Temple's inequality for the spin-1/2 XXZ model on a square with a triangular roof

The bonds ⟨ij⟩ are 1–2, 1–4, 1–5, 2–3, 2–5, 3–4. H = Σ J [Δ SᵢᶻSⱼᶻ − SᵢˣSⱼˣ − SᵢʸSⱼʸ], in the sector whose total Sᶻ is N below its maximum. Enclose the lowest eigenvalue E₀ for
  (a) N = 2; J = 4; Δ = −1/2
  (b) N = 2; J = 4; Δ = 1
  (c) N = 2; J = 4; Δ = 1/2

Bounds on energies and overlaps are rounded outwards (lower ones down, upper ones up). Percentages come from the rounded numbers as printed.

(a) No off-diagonal element is positive, so by Perron–Frobenius some ground state is nonnegative and has every symmetry. Up to the site permutation (1 2)(3 4), the amplitudes (with their weights) are ψ₁ on ↓↓↑↑↑ (1), ψ₂ on ↓↑↓↑↑ (2), ψ₃ on ↓↑↑↓↑ (2), ψ₄ on ↓↑↑↑↓ (2), ψ₅ on ↑↑↓↓↑ (1), ψ₆ on ↑↑↓↑↓ (2). The weight w counts the configurations that share an amplitude. H is symmetric for the squared norm Σ wψ², and ⟨H⟩ = Σ wψ(Hψ)/Σ wψ². On the amplitudes, H acts as
  (Hψ)₁ = ψ₁ − 4ψ₂ − 4ψ₄
  (Hψ)₂ = −2ψ₁ + 2ψ₂ − 4ψ₃ − 2ψ₅ − 2ψ₆
  (Hψ)₃ = −4ψ₂ − 2ψ₆
  (Hψ)₄ = −2ψ₁ − 2ψ₄ − 2ψ₆
  (Hψ)₅ = −4ψ₂ − ψ₅
  (Hψ)₆ = −2ψ₂ − 2ψ₃ − 2ψ₄ − ψ₆

Delete row and column 2. What is left maps (2, 1, 3, 1, 2) to (−10, −4, −14, −1, −10), so none of its levels is below the smallest entry-by-entry ratio of the second vector to the first (Barta). By interlacing, the second level of these equations is at least β = −5. Then ⟨(H − E₀)(H − β)⟩ ≥ 0 gives E₀ ≥ ⟨H⟩ − σ²/(β − ⟨H⟩), for a state of variance σ² with ⟨H⟩ < β (Temple), while E₀ ≤ ⟨H⟩.

ψ = (4, 4, 4, 3, 3, 4) has Hψ = (−24, −30, −24, −22, −19, −26), and
  ⟨ψ|ψ⟩ = 16 + 32 + 32 + 18 + 9 + 32 = 139
  ⟨ψ|Hψ⟩ = −96 − 240 − 192 − 132 − 57 − 208 = −925
  ⟨Hψ|Hψ⟩ = 576 + 1800 + 1152 + 968 + 361 + 1352 = 6209
So ⟨H⟩ = −925/139 ≤ −6.6546 and σ² = 6209/139 − (925/139)² ≈ 0.3843. In terms of the three sums, Temple's bound is (β⟨ψ|Hψ⟩ − ⟨Hψ|Hψ⟩)/(β⟨ψ|ψ⟩ − ⟨ψ|Hψ⟩), so E₀ ≥ [−5·(−925) − 6209]/[−5·139 + 925] = −792/115 ≥ −6.8870.

ψ = (15, 16, 14, 13, 11, 15) has Hψ = (−101, −106, −94, −86, −75, −101), and
  ⟨ψ|ψ⟩ = 225 + 512 + 392 + 338 + 121 + 450 = 2038
  ⟨ψ|Hψ⟩ = −1515 − 3392 − 2632 − 2236 − 825 − 3030 = −13630
  ⟨Hψ|Hψ⟩ = 10201 + 22472 + 17672 + 14792 + 5625 + 20402 = 91164
So ⟨H⟩ = −13630/2038 = −6815/1019 ≤ −6.6879 and σ² = 91164/2038 − (13630/2038)² ≈ 0.0037. Then E₀ ≥ [−5·(−13630) − 91164]/[−5·2038 + 13630] ≥ −6.6902. This state's squared overlap with the ground state is at least (β − ⟨H⟩)/(β − E₀) (Eckart), and so by the lower bound at least 0.998.

Hence −6.6902 ≤ E₀ ≤ −6.6879, a gap of 0.040% of the trial energy's depth below the best unsymmetrized configuration (at −1). Numerically (uncertified) E₀ ≈ −6.68835, so the lower bound has 80% of the slack.

(b) Now
  (Hψ)₁ = −2ψ₁ − 4ψ₂ − 4ψ₄
  (Hψ)₂ = −2ψ₁ − 4ψ₂ − 4ψ₃ − 2ψ₅ − 2ψ₆
  (Hψ)₃ = −4ψ₂ − 2ψ₆
  (Hψ)₄ = −2ψ₁ − 2ψ₄ − 2ψ₆
  (Hψ)₅ = −4ψ₂ + 2ψ₅
  (Hψ)₆ = −2ψ₂ − 2ψ₃ − 2ψ₄ − 4ψ₆

Delete row and column 2. What is left maps (4, 2, 4, 1, 5) to (−24, −10, −26, 2, −32), so β = −13/2.

ψ = (2, 3, 2, 1, 1, 2) has Hψ = (−20, −30, −16, −10, −10, −20), and
  ⟨ψ|ψ⟩ = 4 + 18 + 8 + 2 + 1 + 8 = 41
  ⟨ψ|Hψ⟩ = −40 − 180 − 64 − 20 − 10 − 80 = −394
  ⟨Hψ|Hψ⟩ = 400 + 1800 + 512 + 200 + 100 + 800 = 3812
So ⟨H⟩ = −394/41 ≤ −9.6097 and σ² = 3812/41 − (394/41)² ≈ 0.6282. Then E₀ ≥ [−(13/2)·(−394) − 3812]/[−(13/2)·41 + 394] = −834/85 ≥ −9.8118.

ψ = (6, 9, 5, 3, 3, 6) has Hψ = (−60, −86, −48, −30, −30, −58), and
  ⟨ψ|ψ⟩ = 36 + 162 + 50 + 18 + 9 + 72 = 347
  ⟨ψ|Hψ⟩ = −360 − 1548 − 480 − 180 − 90 − 696 = −3354
  ⟨Hψ|Hψ⟩ = 3600 + 14792 + 4608 + 1800 + 900 + 6728 = 32428
So ⟨H⟩ = −3354/347 ≤ −9.6657 and σ² = 32428/347 − (3354/347)² ≈ 0.0266. Then E₀ ≥ [−(13/2)·(−3354) − 32428]/[−(13/2)·347 + 3354] ≥ −9.6742. This state's squared overlap with the ground state is at least 0.997.

Hence −9.6742 ≤ E₀ ≤ −9.6657, a gap of 0.15% of the trial energy's depth below the best unsymmetrized configuration (at −4). Numerically E₀ ≈ −9.66964, so the lower bound has 54% of the slack.

(c) Now
  (Hψ)₁ = −ψ₁ − 4ψ₂ − 4ψ₄
  (Hψ)₂ = −2ψ₁ − 2ψ₂ − 4ψ₃ − 2ψ₅ − 2ψ₆
  (Hψ)₃ = −4ψ₂ − 2ψ₆
  (Hψ)₄ = −2ψ₁ − 2ψ₄ − 2ψ₆
  (Hψ)₅ = −4ψ₂ + ψ₅
  (Hψ)₆ = −2ψ₂ − 2ψ₃ − 2ψ₄ − 3ψ₆

Delete row and column 2. What is left maps (2, 1, 2, 1, 2) to (−10, −4, −12, 1, −12), so β = −6.

ψ = (3, 4, 3, 2, 2, 3) has Hψ = (−27, −36, −22, −16, −14, −27), and
  ⟨ψ|ψ⟩ = 9 + 32 + 18 + 8 + 4 + 18 = 89
  ⟨ψ|Hψ⟩ = −81 − 288 − 132 − 64 − 28 − 162 = −755
  ⟨Hψ|Hψ⟩ = 729 + 2592 + 968 + 512 + 196 + 1458 = 6455
So ⟨H⟩ = −755/89 ≤ −8.4831 and σ² = 6455/89 − (755/89)² ≈ 0.5643. Then E₀ ≥ [−6·(−755) − 6455]/[−6·89 + 755] = −1925/221 ≥ −8.7105.

ψ = (11, 14, 9, 7, 6, 11) has Hψ = (−95, −120, −78, −58, −50, −93), and
  ⟨ψ|ψ⟩ = 121 + 392 + 162 + 98 + 36 + 242 = 1051
  ⟨ψ|Hψ⟩ = −1045 − 3360 − 1404 − 812 − 300 − 2046 = −8967
  ⟨Hψ|Hψ⟩ = 9025 + 28800 + 12168 + 6728 + 2500 + 17298 = 76519
So ⟨H⟩ = −8967/1051 ≤ −8.5318 and σ² = 76519/1051 − (8967/1051)² ≈ 0.0130. Then E₀ ≥ [−6·(−8967) − 76519]/[−6·1051 + 8967] ≥ −8.5371. This state's squared overlap with the ground state is at least 0.997.

Hence −8.5371 ≤ E₀ ≤ −8.5318, a gap of 0.081% of the trial energy's depth below the best unsymmetrized configuration (at −2). Numerically E₀ ≈ −8.53376, so the lower bound has 63% of the slack.